Spectral gap of a quantum graph with twelve vertices and 13 wires

The wires are AD, CE, CJ, DG, FH of length 1; AC, EF, EK of length 2; AB, BF, BI, DH, HL of length 4. The Hamiltonian is −d²/dx², with ψ continuous and outgoing slopes that add up to zero at each vertex, so λ₁ = 0. Bound the gap λ₂. Does an extra wire raise it or lower it?

Bounds are rounded outwards (lower ones down, upper ones up). Percentages and ratios come from the printed bounds.

Cutting BI, CJ, DG, EK or HL disconnects the graph, so rearrangement compares it only with an interval of the same length 31 (Nicaise): λ₂ ≥ π²/961 ≥ 0.0102.

From above, take ψ linear on each wire, with A = −1, B = 6, C = −2, D = −2, E = −3, F = −2, G = −2, H = −4, I = 12, J = −2, K = −3, L = −7.

wire | ℓ | ∫ψ′² | ∫ψ | ∫ψ²
AB | 4 | 49/4 | 10 | 124/3
AC | 2 | 1/2 | −3 | 14/3
AD | 1 | 1 | −3/2 | 7/3
BF | 4 | 16 | 8 | 112/3
BI | 4 | 9 | 36 | 336
CE | 1 | 1 | −5/2 | 19/3
CJ | 1 | 0 | −2 | 4
DG | 1 | 0 | −2 | 4
DH | 4 | 1 | −12 | 112/3
EF | 2 | 1/2 | −5 | 38/3
EK | 2 | 0 | −6 | 18
FH | 1 | 4 | −3 | 28/3
HL | 4 | 9/4 | −22 | 124
all | 31 | 95/2 | −5 | 1912/3

With its mean removed, λ₂ ≤ (95/2)/(1912/3 − (−5)²/31) = 8835/118394 ≤ 0.07463.

On all such functions, ∫ψ′² − 0.072∫ψ² has the diagonal (1.582, 0.462, 2.404, 2.106, 1.88, 1.582, 0.976, 1.284, 0.154, 0.976, 0.452, 0.154) and the off-diagonals −1.012 for ℓ = 1, −0.524 for ℓ = 2 and −0.298 for ℓ = 4. Of its pivots 1.58, 0.406, 2.21, 1.30, 1.39, 1.10, 0.149, −0.904, 0.266, 0.354, 0.145, 0.013, one is negative, so these functions' gap exceeds 0.072. The rest of a general ψ vanishes at the vertices, adds its energy without a cross term, and costs at least π²/16. By Cauchy–Schwarz, 1/λ₂ ≤ 1/0.072 + 16/π², so λ₂ ≥ 0.06447. Dividing the wires into equal elements, the same two arguments give:

length | nodes | lower | upper | width/upper | time
1 | 30 | 0.06730 | 0.06777 | 0.69% | 3 ms
1/2 | 61 | 0.06736 | 0.06749 | 0.19% | 6 ms
1/4 | 123 | 0.067382 | 0.067412 | 0.045% | 20 ms
1/8 | 247 | 0.0673865 | 0.0673938 | 0.011% | 70 ms

On a wire of length ℓ, a solution of energy k² is fixed by its end values, which allows an exact count. The number of levels below k² is Σ⌊kℓ/π⌋ plus the number of negative Gaussian pivots of the vertex matrix with diagonal Σ cot kℓ and off-diagonals −1/sin kℓ.

Here every kℓ is below π, so only the pivots count.

k | pivots, A to L | count
0.25959 | 6.10, 1.55, 8.52, 5.03, 5.39, 4.23, 0.584, −3.57, 1.04, 1.36, 0.555, 4.6×10⁻⁵ | 1
0.2596 | 6.10, 1.55, 8.52, 5.02, 5.39, 4.23, 0.584, −3.57, 1.04, 1.36, 0.555, −0.00022 | 2

The count alone gives 0.0673869 ≤ λ₂ ≤ 0.0673922, and its lower bound is 6.6 times the first one.

An extra wire adds both a connection and some length. The same count is repeated for four of the 66 pairs of vertices, starting where the trial ψ differs most.

added | ℓ | trial ψ at its vertices | new λ₂ ≥ | new λ₂ ≤ | change of midpoint
IL | 1 | 12, −7 | 0.091417 | 0.091418 | +36%
IL | 3 | 12, −7 | 0.073895 | 0.073896 | +9.7%
IL | 8 | 12, −7 | 0.045758 | 0.045759 | −32%
BJ | 1 | 6, −2 | 0.079953 | 0.079954 | +19%
BJ | 3 | 6, −2 | 0.074899 | 0.074900 | +11%
BJ | 8 | 6, −2 | 0.064733 | 0.064734 | −3.9%
GH | 1 | −2, −4 | 0.067546 | 0.067547 | +0.23%
GH | 3 | −2, −4 | 0.065597 | 0.065598 | −2.7%
GH | 8 | −2, −4 | 0.059396 | 0.059398 | −12%
JK | 1 | −2, −3 | 0.066901 | 0.066902 | −0.72%
JK | 3 | −2, −3 | 0.064747 | 0.064748 | −3.9%
JK | 8 | −2, −3 | 0.049133 | 0.049134 | −27%

Among these, the largest rise is 36%, for IL of length 1, and the largest fall is 32%, for IL of length 8.